Partition function of an Ising ferromagnet on a wheel of 7 spokes

Spins σ = ±1 on sites a to h have H = −ΣJσσ′ over 14 bonds.
J = 1: ab, ac, ad, ae, af, ag, ah, bc, bh, cd, de, ef, fg, gh
Bound ln Z at kT = 3.

Bounds are rounded outwards (lower ones down, upper ones up), and the gaps between them come from the printed numbers.

As a trial state, keep only the tree ab, ac, ad, ae, af, ag, ah. Correlations multiply along it, with t = tanh(1/3) = 0.3215, so the other bonds' J⟨σσ⟩ are: bc via a, t²; bh via a, t²; cd via a, t²; de via a, t²; ef via a, t²; fg via a, t²; gh via a, t². Gibbs–Bogoliubov adds (7t²)/T to 8 ln 2 + 7 ln cosh(1/3), so ln Z ≥ 6.168. Retuning the tree's correlations gives 6.441, with ah moving most, to 0.64.

If a random tree contains each bond with probability ρ, then H is the mean of tree models with couplings J/ρ, and convexity bounds ln Z from above. With the two trees
ab, af, bh, cd, de, ef, gh
ac, ad, ae, ag, ah, bc, fg
equally likely, ln Z ≤ 8 ln 2 + 7 ln cosh(2/3) ≤ 6.998. Over all 841 spanning trees, ρ is the effective resistance: 13/29 on ab, ac, ad, ae, af, ag, ah; 16/29 on bc, bh, cd, de, ef, fg, gh. That gives 7.009.

Any n sites can hold Σρ ≤ n − 1, and within that limit the best ρ evens out |J|/ρ. The densest part is the whole graph, with Σ|J| = 14 for seven tree bonds. So ln Z ≤ 8 ln 2 + 7 ln cosh(2/3) ≤ 6.998, whatever the signs.

Splitting Z by the relative signs of some spins merges them into one, which feels the sum of their fields. Each line bounds one branch's ln Z with its own best ρ, after any constant ΣJσσ′/T among the merged spins.
a = b: field 2c + d + e + f + g + 2h; 1/3 + 7 ln 2 + 6 ln cosh(13/18) ≤ 6.631
a = −b: field d + e + f + g; −1/3 + 7 ln 2 + 4 ln cosh(7/12) + 2 ln cosh(1/3) ≤ 5.273
a = b = e: field 2c + 2d + 2f + g + 2h; 2/3 + 6 ln 2 + 2 ln cosh(5/6) + 3 ln cosh(7/9) ≤ 6.2804
a = b = −e: field 2c + g + 2h; 6 ln 2 + 3 ln cosh(2/3) + 2 ln cosh(1/3) ≤ 4.8905
a = −b = e: field 2d + 2f + g; 6 ln 2 + 3 ln cosh(2/3) + 2 ln cosh(1/3) ≤ 4.8905
a = −b = −e: field g; −2/3 + 6 ln 2 + 4 ln cosh(1/3) ≤ 3.7105
a = b = e = g: field 2c + 2d + 3f + 3h; 1 + 5 ln 2 + 2 ln cosh(1) + 2 ln cosh(5/6) ≤ 5.9597
a = b = e = −g: field 2c + 2d + f + h; 1/3 + 5 ln 2 + 2 ln cosh(5/6) + 2 ln cosh(1/3) ≤ 4.5346
a = b = −e = g: field 2c + f + 3h; 1/3 + 5 ln 2 + ln cosh(1) + ln cosh(2/3) + 2 ln cosh(1/3) ≤ 4.5495
a = b = −e = −g: field 2c − f + h; −1/3 + 5 ln 2 + ln cosh(2/3) + 3 ln cosh(1/3) ≤ 3.5036
a = −b = e = g: field 2d + 3f + h; 1/3 + 5 ln 2 + ln cosh(1) + ln cosh(2/3) + 2 ln cosh(1/3) ≤ 4.5495
a = −b = e = −g: field 2d + f − h; −1/3 + 5 ln 2 + ln cosh(2/3) + 3 ln cosh(1/3) ≤ 3.5036
a = −b = −e = g: field f + h; −1/3 + 5 ln 2 + 3 ln cosh(1/3) ≤ 3.2961
a = −b = −e = −g: field −f − h; −1 + 5 ln 2 + 3 ln cosh(1/3) ≤ 2.6295
The table sums Z over these branches and those of further splits, giving each its own retuned tree for the lower bound. The spins are picked greedily for the upper bound, in an untimed search. Gaps are relative to ln Z − 8 ln 2, which by enumeration is 1.078.
spins merged | ln Z ≥ | ln Z ≤ | gap | time
ab | 6.511 | 6.860 | 32% | 0.06 s
abe | 6.580 | 6.735 | 14% | 0.08 s
abeg | 6.612 | 6.656 | 4.1% | 0.03 s
abegc | 6.623 | 6.624 | 0.093% | 0.02 s

Of seven rings of 3 bonds, none is frustrated; of seven rings of 4 bonds, none is frustrated. Enumeration gives the levels −14 (×2), −8 (×14), −6 (×14), −4 (×14), … and ln Z = 6.623. Bethe's choice ρ = 1 gives 6.309, which the bounds already show to be too low. At other temperatures, without branching, ln Z is bounded as follows.
T | tree ≥ | exact | reweighted ≤
12 | 5.57 | 5.60 | 5.65
6 | 5.68 | 5.78 | 5.93
3/2 | 10.16 | 10.19 | 10.50
3/4 | 19.36 | 19.36 | 19.40